Is there a bond in the 10lδ state of FH⁹⁺?

An electron in ℝ³ has H = −½Δ − 9/r_A − 1/r_B in atomic units, with A and B fixed R apart. In ξ = (r_A+r_B)/R and η = (r_B−r_A)/R, the level that becomes 10l in the united atom, 10lδ, has axial angular momentum m = 2, one node in ξ and 6 nodes in η. With its energy E(R), does W = E + 9/R have a well, or dip under its limit at infinite R?

Bounds are rounded outwards (lower ones down, upper ones up), with distances after "good to" rounded up. The percentage and the limit on t come from the printed numbers, and are rounded down.

The levels 4dδ, 5fδ, … differ only in η nodes and never cross. At large R the first 6 go to A's n = 4 to 9, so 10lδ ends at −81/200 on A, with n = 10 and parabolic numbers n₁ = 1, n₂ = 6. There W ≈ −0.4050 + 8/R − 25/(3R²) − 850/(27R³) (uncertified), which repels at long range through the charges 1 and 8 of the fragments.

With E = −2p²/R², 2r_Ar_B(H−E) is the sum of X = −∂(ξ²−1)∂ + 4/(ξ²−1) + p²(ξ²−1) − 10Rξ on ξ > 1 and Y = −∂(1−η²)∂ + 4/(1−η²) + p²(1−η²) − 8Rη on |η| < 1. X's second eigenvalue α and Y's seventh β grow with p and cancel at the level, so 10lδ lies above a trial energy exactly when α + β > 0 there. On Laguerre and Legendre series, X and Y are diagonal plus a sum of squares. Dropping the squares beyond a cut gives exact floors under α and β, and zeroing the coefficients beyond it gives ceilings. At R = 24, cuts at N Laguerre and L Legendre terms give:
N | L | W ≥ | W ≤ | above −81/200?
3 | 10 | −0.781 | 0.040 | undecided
3 | 12 | −0.491 | −0.004 | undecided
3 | 14 | −0.334 | −0.040 | yes
3 | 16 | −0.220 | −0.066 | yes
4 | 18 | −0.104 | −0.083 | yes
4 | 20 | −0.090 | −0.086 | yes

By the virial theorem the product RE falls as R grows, with slope −⟨−½Δ⟩. So a floor under E at R keeps W ≥ −81/200 inwards as far as (RE + 9)/(−81/200). From R = 100:
E(100) ≥ −0.416, so RW ≥ 100×(−0.416) + 9 = −32.6, good to 81.
E(81) ≥ −0.419, so RW ≥ 81×(−0.419) + 9 = −24.939, good to 62.
E(62) ≥ −0.424, so RW ≥ 62×(−0.424) + 9 = −17.288, good to 43.
E(43) ≥ −0.434, so RW ≥ 43×(−0.434) + 9 = −9.662, good to 24.
E(24) ≥ −0.462, so RW ≥ 24×(−0.462) + 9 = −2.088, good to 6.
E(6) ≥ −0.512, so RW ≥ 6×(−0.512) + 9 = 5.928, which isn't negative.
These 6 steps (0.1 s) prove W ≥ −81/200 for all R ≤ 100. They exclude neither a well above −81/200 nor one beyond 100. The 8/R alone would allow steps of 8/(81/200) ≈ 19.8; the first is 19, and the shortest but the last 18.

At R = 24, E ≤ −0.4615 lies at least 0.0565 under −81/200, which is at least 15% of the repulsion 9/24. Multiplying both charges by t and dividing R by t multiplies E by t² and the repulsion by t³, so 10lδ would dip under its limit for t < 0.15.